Cutting quinazoline into fragments: lower bounds in the Hubbard model

The molecule is C₈H₆N₂, with the SMILES c1ccc2ncncc2c1. Its 10 heavy atoms, numbered in that order, have one π orbital each, and the 11 bonds are 1–2–…–10, 1–10 and 4–9. The Hamiltonian is H = −t Σ hᵢⱼ + Σ εᵢnᵢ + U Σ nᵢ↑nᵢ↓, where hᵢⱼ = Σσ (c†ᵢσ cⱼσ + h.c.) hops along a bond. Here t = 1 and U = 12, so energies are in units of t. The site energy εᵢ is −0.5 on nitrogens 5 and 7, and 0 elsewhere.

We bound E₀, the lowest energy of this finite lattice model with 10 π electrons, using interacting pieces of at most six atoms.

Bounds are rounded outwards (lower ones down, upper ones up). Gaps and percentages come from the printed numbers.

From above, the best determinant found, which breaks spin symmetry with |n↑ − n↓| up to 0.97, gives −2.818 and a Lanczos vector of spin 0 over 63,504 determinants gives E₀ ≤ −3.447, with a hopping energy of −4.79. For a lower bound, put xᵢ = nᵢ − 1 and qᵢ = xᵢ²/2. Since Σxᵢ = 0, the on-site terms equal 12Σqᵢ − 0.5x₅ − 0.5x₇ − 1, and any multiple μΣxᵢ can be subtracted. If H is cut into pieces, E₀ is at least the sum of their lowest eigenvalues, each taken over all electron numbers N and spins S (Anderson's bound).

Start with the hexagons. Each term is shared equally among those of the two pieces that contain it. Here μ = 0, which leaves a constant of −1.

piece | how many | N, S | energy ≥
−(h₁₂ + h₁,₁₀ + h₂₃ + h₃₄ + h₉,₁₀) − (1/2)h₄₉ + 12(q₁ + q₂ + q₃ + q₁₀) + 6(q₄ + q₉) | 1 | 6, 0 | −1.4713
−(h₄₅ + h₅₆ + h₆₇ + h₇₈ + h₈₉) − (1/2)h₄₉ + 6(q₄ + q₉) + 12(q₅ + q₆ + q₇ + q₈) − (1/2)(x₅ + x₇) | 1 | 6, 0 | −1.4734

So E₀ ≥ −1 − 1.4713 − 1.4734 = −3.9447.

The next table tunes the shares, then adds a free-electron piece that spans the whole graph (its minimum is −Σ|one-electron levels|), and then lets overlapping pieces trade terms Sᵢ·Sⱼ, xᵢxⱼ and longer hops that cancel in the sum. Each entry has its own tuned μ.

pieces | how many | atoms in each | equal | tuned | free piece | trades | gap/hopping energy | seconds
bonds | 11 | 2 | −8.272 | −8.204 | −8.197 | −8.197 | 99% | 1.7
stars (an atom and its neighbours) | 10 | 3–4 | −5.030 | −3.994 | −3.994 | −3.986 | 11% | 7.3
connected triples | 14 | 3 | −5.318 | −4.373 | −4.373 | −4.365 | 19% | 7.4
hexagons | 2 | 6 | −3.945 | −3.944 | −3.944 | −3.944 | 10% | 5.8
connected sets of four | 20 | 4 | −5.159 | −3.807 | −3.806 | −3.726 | 5.8% | 41
bonds with all their neighbours | 11 | 4–6 | −4.770 | −3.722 | −3.722 | −3.660 | 4.4% | 31

For the bonds with all their neighbours, the three steps remove 79%, 0% and 5% of the equal shares' gap. The connected sets of four end above the hexagons, although the latter have up to six atoms.

Here is a whole certificate on the bonds with all their neighbours, with the shares from the column “tuned” rounded. Here μ = −0.12, which leaves a constant of −1. A piece's slack is its mean in the trial state less its bound.

piece | copies | N, S | energy ≥ | slack
−0.25h₁₂ − 0.5h₂₃ − 0.22h₃₄ + 0.31q₁ + 5.73q₂ + 5.5q₃ − 0.05q₄ + 0.01x₂ | 1 | 4, 0 | −0.249 | 0.023
−0.49h₁₂ − 0.26h₁,₁₀ − 0.25h₂₃ + 5.75q₁ + 5.72q₂ + 0.15q₃ + 0.17q₁₀ + 0.1x₁ + 0.11x₂ + 0.09(x₃ + x₁₀) | 1 | 4, 0 | −0.257 | 0.020
−0.26h₁₂ − 0.49h₁,₁₀ − 0.22h₉,₁₀ + 5.76q₁ + 0.32q₂ − 0.05q₉ + 5.51q₁₀ − 0.01x₁ − 0.02x₁₀ | 1 | 4, 0 | −0.247 | 0.022
−0.25h₁,₁₀ − 0.2h₄₉ − 0.22h₈₉ − 0.45h₉,₁₀ + 0.18q₁ + 0.05q₄ + 0.46q₈ + 4.75q₉ + 5.69q₁₀ + 0.03(x₁ + x₄) + 0.04x₈ + 0.05x₉ + 0.02x₁₀ | 1 | 5, 1/2 | −0.270 | 0.032
−0.25h₂₃ − 0.45h₃₄ − 0.22h₄₅ − 0.19h₄₉ + 0.23q₂ + 5.72q₃ + 4.7q₄ + 0.5q₅ − 0.02q₉ + 0.03x₄ − 0.02x₅ | 1 | 5, 1/2 | −0.266 | 0.032
−0.22h₃₄ − 0.45h₄₅ − 0.19h₄₉ − 0.25h₅₆ + 0.49q₃ + 4.7q₄ + 5.71q₅ + 0.23q₆ − 0.02q₉ + 0.01x₄ − 0.15x₅ | 1 | 5, 1/2 | −0.267 | 0.032
−0.11(h₃₄ + h₄₅ + h₈₉ + h₉,₁₀) − 0.23h₄₉ + 0.14(q₃ + q₅ + q₈ + q₁₀) + 2.67q₄ + 2.68q₉ + 0.03(x₃ + x₁₀) + 0.05x₄ + 0.02x₅ + 0.04(x₈ + x₉) | 1 | 6, 0 | −0.150 | 0.023
−0.22h₄₅ − 0.49h₅₆ − 0.25h₆₇ − 0.05q₄ + 5.48q₅ + 5.7q₆ + 0.32q₇ − 0.12x₅ + 0.11x₆ − 0.01x₇ | 1 | 4, 0 | −0.244 | 0.021
−0.19h₄₉ − 0.25h₇₈ − 0.45h₈₉ − 0.22h₉,₁₀ − 0.02q₄ + 0.23q₇ + 5.73q₈ + 4.71q₉ + 0.49q₁₀ − 0.01x₇ + 0.09x₈ + 0.03x₉ | 1 | 5, 1/2 | −0.266 | 0.032
−0.26(h₅₆ + h₇₈) − 0.5h₆₇ + 0.17(q₅ + q₈) + 5.76q₆ + 5.75q₇ − 0.11x₅ + 0.01x₆ − 0.22x₇ − 0.1x₈ | 1 | 4, 0 | −0.267 | 0.022
−0.25h₆₇ − 0.49h₇₈ − 0.22h₈₉ + 0.31q₆ + 5.7q₇ + 5.5q₈ − 0.05q₉ − 0.14x₇ + 0.05x₈ | 1 | 4, 0 | −0.244 | 0.022

So E₀ ≥ −1 − 0.249 − 0.257 − 0.247 − 0.270 − 0.266 − 0.267 − 0.150 − 0.244 − 0.266 − 0.267 − 0.244 = −3.727. The slacks add up to 0.281, which is this certificate's gap up to rounding, and 11% of that lies in the piece on {1, 4, 8, 9, 10}. The best entry in the table of all the cuts gives −3.660 ≤ E₀ ≤ −3.447.